Li₃H⁹⁺ as a butterfly: a lower bound from the local energy, built term by term

An electron moves around these fixed nuclei, with positions (x, y, z) in bohr:
  1: charge 1 at (0, 0.527, −0.237)
  2: charge 3 at (0, −0.273, −0.237)
  3: charge 3 at (0.6, 0.127, 0.123)
  4: charge 3 at (−0.6, 0.127, 0.123)
E is the ground-state energy. In atomic units, without the constant repulsion between the nuclei, H = −∇²/2 + V, where V is the sum over the nuclei of −(charge)/(distance from the nucleus). Write Δ for ∇².
A variational calculation with many Gaussians gives E ≈ −14.181 (computed). The task is to prove a lower bound without a basis set.

Terms that are alike share a coefficient, and are written as sums:
  Σ is over all the nuclei
  Σ_A is over nucleus 1
  Σ_B is over nucleus 2
  Σ_C is over nuclei 3 and 4
  Σ_K is over the pair (1, 2), 0.80 apart
  Σ_L is over the pairs (1, 3) and (1, 4), 0.81 apart
  Σ_M is over the pairs (2, 3) and (2, 4), 0.81 apart
Inside a sum, a is the electron's distance from the first nucleus and b from the second. So |∇a| = 1 and Δa = 2/a, and c = ∇a·∇b is the cosine of the angle between the directions to the two nuclei. Also r² = x² + y² + z².

The local energy of φ = exp(−S) is
  W = Hφ/φ = V + ΔS/2 − |∇S|²/2.
For any state ψ, integration by parts gives ⟨ψ|H − W|ψ⟩ = ∫|∇ψ − ψ∇φ/φ|²/2 ≥ 0, so E ≥ inf W (Barta's inequality). Here S must be finite inside the region. It may have cusps, but no kink across a surface, which would add a delta function to W. W is concave in the coefficients of S, so optimizing them is a convex problem with one constraint for each configuration, and only a few constraints are active. Adding a multiple of f to S changes W at the rate Δf/2 − ∇S·∇f. It can raise the best bound by at most its coefficient times the sum of these rates, weighted by the active constraints' Lagrange multipliers. Limits are for ε → 0⁺. Where W diverges, the constraint is that its leading coefficient is not negative, and the rates are those of that coefficient. The rates use the printed coefficients. Multipliers and optimized values are only computed. The multipliers add up to 1, apart from those where W diverges, and negligible ones are left out. “Proved” means that W ≥ the bound was verified for all configurations by interval arithmetic on boxes, with 1/r as a coordinate far away, and with each pole bounded through its coefficient. Proved bounds are rounded down, and the gaps and their percentages come from the bounds and E as printed.

Start with S = α Σ_A(a) + β Σ_B(a) + γ Σ_C(a), a product of orbitals on all the nuclei. W's poles at the nuclei must not be negative, so α ≥ 1, β ≥ 3 and γ ≥ 3. But far away all the ∇a are parallel, so |∇S|² tends to at least 100, and the best bound is only −50. S needs each cusp only near its own nucleus.

Each new term comes from a scan of simple ones, with additive constants sized from the variational calculation. Every candidate in turn is added, with all the coefficients roughly optimized, and one is picked by how close its bound comes to the computed E, with a penalty for a long formula. The other candidates shown are sampled afterwards, favouring those that gain, but leaving out any that beat it or nearly tie. Pairs of the candidates shown are tried too, though some may be skipped. A pair is kept only if it looks clearly better than those tried that include the term picked and have no tiny coefficient. The search also tries dropping a term that it added earlier, or changing any additive constant in it. These tries are reported only when they are adopted.

Round 1. About 280 candidates are tried for a term δf, including these:
  f = ln(0.2 Σ_A(exp(−2.5a)) + Σ_B(exp(−2.5a)) + Σ_C(exp(−2.5a))).
  f = ln(Σ_A(exp(−6a)) + 1.5 Σ_B(exp(−6a)) + Σ_C(exp(−6a))).
  f = Σ_B(a²/(1 + a)), Δf = Σ_B(6/(1 + a) − 6a/(1 + a)² + 2a²/(1 + a)³).
  f = Σ_K((a − b)²), Δf = Σ_K(12 − 4a/b − 4b/a − 4c).
With all the coefficients optimized again:
  f | best δ | bound
  ln(0.2 Σ_A(exp(−2.5a)) + Σ_B(exp(−2.5a)) + Σ_C(exp(−2.5a))) | −1.4 | −14.8
  ln(Σ_A(exp(−6a)) + 1.5 Σ_B(exp(−6a)) + Σ_C(exp(−6a))) | −0.36 | −16.6
  Σ_B(a²/(1 + a)) | −2.0 | −35.7
  Σ_K((a − b)²) | −1.2 | −25.5
Keep ln(0.2 Σ_A(exp(−2.5a)) + Σ_B(exp(−2.5a)) + Σ_C(exp(−2.5a))), so that S = α Σ_A(a) + β Σ_B(a) + γ Σ_C(a) + δ ln(0.2 Σ_A(exp(−2.5a)) + Σ_B(exp(−2.5a)) + Σ_C(exp(−2.5a))).
With δ = −1.36, γ = 0.24, β = 0.55 and α = 0.11, E ≥ −14.78 is proved, which leaves a gap of 0.60 to the computed E.
At the optimum, the active constraints are:
  (1) (0, 0.15, −0.08), 0.41 from nucleus 1: multiplier 0.3
  (2) (0, −0.37, 0.1), 0.35 from nucleus 2: multiplier 0.27
  (3) (0, −0.49, −0.28), 0.22 from nucleus 2: multiplier 0.24
  (4) (0, 0.08, −0.42), 0.40 from nucleus 2: multiplier 0.1
  (5) (0.7, 0.16, 0.16), 0.11 from nucleus 3: multiplier 0.09

Round 2. About 270 candidates are tried for a term ηf, including these:
  f = Σ_B(a²/(1 + a)).
  f = Σ_M((a − b)²), Δf = Σ_M(12 − 4a/b − 4b/a − 4c).
  f = √(0.5 + r²), Δf = 3/√(0.5 + r²) − r²/((0.5 + r²)√(0.5 + r²)).
  f = y²/(0.2 + r²), Δf = 2/(0.2 + r²) − 14y²/(0.2 + r²)² + 8r²y²/(0.2 + r²)³.
With all the coefficients optimized again:
  f | rates at (1), (2), (3), (4), (5) | weighted sum | best η | bound
  Σ_B(a²/(1 + a)) | 0.73, 0.38, 0.66, 0.34, −2.2 | 0.32 | 0.38 | −14.69
  Σ_M((a − b)²) | 4.9, 3.6, −5.9, 2.6, −12 | 0.21 | no gain (meaning under about 1% of what is left to gain)
  √(0.5 + r²) | 1.7, 0.48, −1.1, 0.26, −1.9 | 0.23 | 1.1 | −14.59
  y²/(0.2 + r²) | −0.19, −5.2, −5.6, 1.8, 0.91 | −2.5 | −0.0065 | −14.76
Keep √(0.5 + r²), so that S = α Σ_A(a) + β Σ_B(a) + γ Σ_C(a) + δ ln(0.2 Σ_A(exp(−2.5a)) + Σ_B(exp(−2.5a)) + Σ_C(exp(−2.5a))) + η√(0.5 + r²).
With η = 1, δ = −1.536, γ = −0.17, β = 0.14 and α = 0.1, E ≥ −14.6 is proved, which leaves a gap of 0.42.

Round 3. About 260 candidates are tried for a term ζf, including these:
  f = 1/Σ(1/(1 + a)), for which, with m for the sum, ∇m = Σ((−1/(1 + a)²)∇a), Δm = Σ(2/(1 + a)³ − 2/(a(1 + a)²)) and Δf = 2|∇m|²/m³ − Δm/m².
  f = 1/Σ(1/(0.2 + a)), for which, with m for the sum, ∇m = Σ((−1/(0.2 + a)²)∇a), Δm = Σ(2/(0.2 + a)³ − 2/(a(0.2 + a)²)) and Δf = 2|∇m|²/m³ − Δm/m².
  f = Σ_L((a − b)²), Δf = Σ_L(12 − 4a/b − 4b/a − 4c).
  f = ln(Σ_A(exp(−6a)) + 30 Σ_B(exp(−6a)) + Σ_C(exp(−6a))).
  f = ln(Σ_A(exp(−6a)) + Σ_B(exp(−6a)) + 5 Σ_C(exp(−6a))).
  f = ln(Σ_A(exp(−3a)) + 30 Σ_B(exp(−3a)) + Σ_C(exp(−3a))).
  f = ln(Σ_A(exp(−6a)) + Σ_B(exp(−6a)) + 0.2 Σ_C(exp(−6a))).
With all the coefficients optimized again:
  f | best ζ | bound
  1/Σ(1/(1 + a)) | 0.94 | −14.58
  1/Σ(1/(0.2 + a)) | 0.14 | −14.58
  Σ_L((a − b)²) | −0.010 | −14.58
  ln(Σ_A(exp(−6a)) + 30 Σ_B(exp(−6a)) + Σ_C(exp(−6a))) | −0.054 | −14.49
  ln(Σ_A(exp(−6a)) + Σ_B(exp(−6a)) + 5 Σ_C(exp(−6a))) | 0.034 | −14.47
  ln(Σ_A(exp(−3a)) + 30 Σ_B(exp(−3a)) + Σ_C(exp(−3a))) | −0.40 | −14.50
  ln(Σ_A(exp(−6a)) + Σ_B(exp(−6a)) + 0.2 Σ_C(exp(−6a))) | no gain
Keep ln(Σ_A(exp(−6a)) + Σ_B(exp(−6a)) + 5 Σ_C(exp(−6a))), so that S = α Σ_A(a) + β Σ_B(a) + γ Σ_C(a) + δ ln(0.2 Σ_A(exp(−2.5a)) + Σ_B(exp(−2.5a)) + Σ_C(exp(−2.5a))) + η√(0.5 + r²) + ζ ln(Σ_A(exp(−6a)) + Σ_B(exp(−6a)) + 5 Σ_C(exp(−6a))).
With ζ = 0.034, η = 1.1, δ = −1.67, γ = −0.247, β = 0.04 and α = 0.09, E ≥ −14.48 is proved, which leaves a gap of 0.30.
At the optimum, the active constraints are:
  (1) (0.36, 0.01, −0.29), 0.46 from nucleus 2: multiplier 0.59
  (2) (0, −0.48, −0.04), 0.29 from nucleus 2: multiplier 0.27
  (3) (0, 0.29, −0.53), 0.38 from nucleus 1: multiplier 0.12
  (4) (0.62, 0.13, 0.13), 0.021 from nucleus 3: multiplier 0.02

Round 4. About 260 candidates are tried for a term κf, including these:
  f = Σ_L(ln(0.5 + (a − b)²)), Δf = Σ_L(4(a − b)/(a(0.5 + (a − b)²)) − 4(a − b)/(b(0.5 + (a − b)²)) + 4(1 − c)/(0.5 + (a − b)²) + 8(a − b)²(c − 1)/(0.5 + (a − b)²)²).
  f = x²y²/(0.5 + r²)³, Δf = 2x²/(0.5 + r²)³ + 2y²/(0.5 + r²)³ − 66x²y²/(0.5 + r²)⁴ + 48r²x²y²/(0.5 + r²)⁵.
  f = Σ_A(ln(0.05 + a²)), Δf = Σ_A(6/(0.05 + a²) − 4a²/(0.05 + a²)²).
  f = Σ_L(1/(0.2 + ab)), Δf = Σ_L(−2a/(b(0.2 + ab)²) − 2b/(a(0.2 + ab)²) − 2c/(0.2 + ab)² + 2a²/(0.2 + ab)³ + 2b²/(0.2 + ab)³ + 4abc/(0.2 + ab)³).
  f = ln(0.1 Σ_A(exp(−4a)) + Σ_B(exp(−4a)) + Σ_C(exp(−4a))).
  f = Σ_M((a − b)³), Δf = Σ_M(−6a²/b + 30a + 6b²/a − 30b − 12ac + 12bc).
The rates are left out, because not all their weighted sums are reliable.
With all the coefficients optimized again:
  f | best κ | bound
  Σ_L(ln(0.5 + (a − b)²)) | −0.0069 | −14.466
  x²y²/(0.5 + r²)³ | 0.040 | −14.456
  Σ_A(ln(0.05 + a²)) | −0.016 | −14.462
  Σ_L(1/(0.2 + ab)) | −0.0019 | −14.465
  ln(0.1 Σ_A(exp(−4a)) + Σ_B(exp(−4a)) + Σ_C(exp(−4a))) | 0.16 | −14.393
  Σ_M((a − b)³) | −0.020 | −14.444
Keep ln(0.1 Σ_A(exp(−4a)) + Σ_B(exp(−4a)) + Σ_C(exp(−4a))), so that S = α Σ_A(a) + β Σ_B(a) + γ Σ_C(a) + δ ln(0.2 Σ_A(exp(−2.5a)) + Σ_B(exp(−2.5a)) + Σ_C(exp(−2.5a))) + η√(0.5 + r²) + ζ ln(Σ_A(exp(−6a)) + Σ_B(exp(−6a)) + 5 Σ_C(exp(−6a))) + κ ln(0.1 Σ_A(exp(−4a)) + Σ_B(exp(−4a)) + Σ_C(exp(−4a))).
With κ = 0.16, ζ = 0.04, η = 1.7, δ = −2.14, γ = −0.574, β = −0.23 and α = 0.05, E ≥ −14.41 is proved, which leaves a gap of 0.23.
At the optimum, the active constraints are:
  (1) (0.11, −0.11, −0.6), 0.41 from nucleus 2: multiplier 0.36
  (2) (0.34, 0.05, −0.12), 0.36 from nucleus 3: multiplier 0.28
  (3) (0, −0.36, −0.01), 0.24 from nucleus 2: multiplier 0.25
  (4) (0, 0.34, −0.7), 0.50 from nucleus 1: multiplier 0.11
  (5) (0.6 + ε, 0.127, 0.123), on nucleus 3: εW → γ − 2.07δ − 5.98ζ − 3.8κ − 3 (to three digits), multiplier 0.66

Round 5. About 250 candidates are tried for a term νf, including these:
  f = Σ_M(a/(a + b)), Δf = Σ_M(2/(a(a + b)) − 2(2 + c)/(a + b)² − 2a/(b(a + b)²) + 4a(1 + c)/(a + b)³).
  f = Σ_L(a/(a + b)), Δf = Σ_L(2/(a(a + b)) − 2(2 + c)/(a + b)² − 2a/(b(a + b)²) + 4a(1 + c)/(a + b)³).
  f = Σ_L((a − b)²/(a + b)²), Δf = Σ_L(4(a − b)/(a(a + b)²) − 4(a − b)/(b(a + b)²) + 4(1 − c)/(a + b)² − 4(a − b)²/(a(a + b)³) − 4(a − b)²/(b(a + b)³) + 12(1 + c)(a − b)²/(a + b)⁴).
  f = ln(Σ_A(exp(−2.5a)) + Σ_B(exp(−2.5a)) + 0.03 Σ_C(exp(−2.5a))).
  f = Σ_L(ln(0.05 + (a − b)²)), Δf = Σ_L(4(a − b)/(a(0.05 + (a − b)²)) − 4(a − b)/(b(0.05 + (a − b)²)) + 4(1 − c)/(0.05 + (a − b)²) + 8(a − b)²(c − 1)/(0.05 + (a − b)²)²).
  f = Σ_C(ln(0.5 + a²)), Δf = Σ_C(6/(0.5 + a²) − 4a²/(0.5 + a²)²).
With all the coefficients optimized again:
  f | rates at (1), (2), (3), (4), (5) | weighted sum | best ν | bound
  Σ_M(a/(a + b)) | −1.2, −0.92, 0.57, −0.55, −1.2 | −1.4 | −0.025 | −14.380
  Σ_L(a/(a + b)) | 0.55, −0.50, −0.97, −0.036, −1.2 | −0.98 | −0.076 | −14.344
  Σ_L((a − b)²/(a + b)²) | 0.31, 2.0, 0.32, 0.98, −5.0 | −2.4 | −0.011 | −14.374
  ln(Σ_A(exp(−2.5a)) + Σ_B(exp(−2.5a)) + 0.03 Σ_C(exp(−2.5a))) | 3.4, −2.0, −1.5, 3.7, −0.25 | 0.53 | no gain
  Σ_L(ln(0.05 + (a − b)²)) | −10, −15, −2.0, −13, −2.3 | −11 | −0.0012 | −14.388
  Σ_C(ln(0.5 + a²)) | −4.9, 4.2, 0.80, −6.0, 0 | −1.0 | −0.045 | −14.360
Keep Σ_L(a/(a + b)), so that S = α Σ_A(a) + β Σ_B(a) + γ Σ_C(a) + δ ln(0.2 Σ_A(exp(−2.5a)) + Σ_B(exp(−2.5a)) + Σ_C(exp(−2.5a))) + η√(0.5 + r²) + ζ ln(Σ_A(exp(−6a)) + Σ_B(exp(−6a)) + 5 Σ_C(exp(−6a))) + κ ln(0.1 Σ_A(exp(−4a)) + Σ_B(exp(−4a)) + Σ_C(exp(−4a))) + ν Σ_L(a/(a + b)).
With ν = −0.08, κ = 0.15, ζ = 0.036, η = 1.9, δ = −2.11, γ = −0.66, β = −0.25 and α = 0.088, E ≥ −14.352 is proved, which leaves a gap of 0.17.

In all, S = 0.088 Σ_A(a) − 0.25 Σ_B(a) − 0.66 Σ_C(a) − 2.11 ln(0.2 Σ_A(exp(−2.5a)) + Σ_B(exp(−2.5a)) + Σ_C(exp(−2.5a))) + 1.9√(0.5 + r²) + 0.036 ln(Σ_A(exp(−6a)) + Σ_B(exp(−6a)) + 5 Σ_C(exp(−6a))) + 0.15 ln(0.1 Σ_A(exp(−4a)) + Σ_B(exp(−4a)) + Σ_C(exp(−4a))) − 0.08 Σ_L(a/(a + b))
gives E ≥ −14.352. The gap is 1.2% of the binding energy, −E.